Gap of a deformed AKLT model on a decorated snub square lattice

Put a spin 5/2 on each vertex of degree 5 of the snub square lattice (the hubs), and 3 spins 1 along each edge. Ω is the valence-bond state with one spin-½ singlet on each bond, and with its amplitudes multiplied by √2/2 for each spin 1 in the state Sᶻ = 0. H sums, over neighbouring pairs, the projector on their states that never occur in Ω, which is its unique ground state. Bound the gap Δ on all large tori.

All bounds and ranges are rounded outwards (lower limits down, upper ones up).

A star is a hub with ℓ sites on each leg. Its zero-energy states are labelled by a free spin ½ at the end of each leg. Their Gram matrix is the hub's symmetrizer, with each site multiplying its leg's σᶻ by −3/5 and σˣ, σʸ by −1/5. Normalized to mean 1, it has the eigenvalues
ℓ = 1: 2304/3125 (×10), 2528/3125 (×8), 2928/3125 (×2), 1.130 (×8), 1.292 (×2), 1456/625 (×2)
ℓ = 2: 0.9149 (×10), 0.9180 (×8), 0.9232 (×2), 1.075 (×8), 1.081 (×2), 1.449 (×2)

Neighbouring stars share 2ℓ − 3 sites. Let δ be the cosine of the least nonzero angle between their zero-energy spaces, which such Gram matrices determine. The projectors P on the stars' excited states obey {P,P′} ≥ −δ(P + P′), and other pairs commute. So ΣP has a gap of at least 1 − 5δ:
ℓ | shared sites b | (3/5)ᵇ, for comparison | δ ≤ | 1 − 5δ ≥ | seconds
2 | 1 | 0.600 | 0.601 | −2.005 | 0.8
3 | 3 | 0.216 | 0.217 | −0.085 | 0.7

Upper bound. Act on Ω with Σ(−1)ⁱuᵢOᵢ over the spins 1 of one edge, which by symmetry gives a state orthogonal to it. On that edge and its two hubs, Ω is an unknown mixture within 25 zero-energy states, so the trial energy lies between the extreme eigenvalues of a problem of that size:
O | u | trial energy
Sᶻ | 1, 1, 1 | 0.135 to 0.303
Sᶻ | 5, 1, 5 | 0.119 to 0.3
S⁺ | 1, 1, 1 | 0.56 to 0.712
S⁺ | 5, 2, 5 | 0.531 to 0.721

So Δ ≤ 0.3, and these stars overlap too little to prove a gap.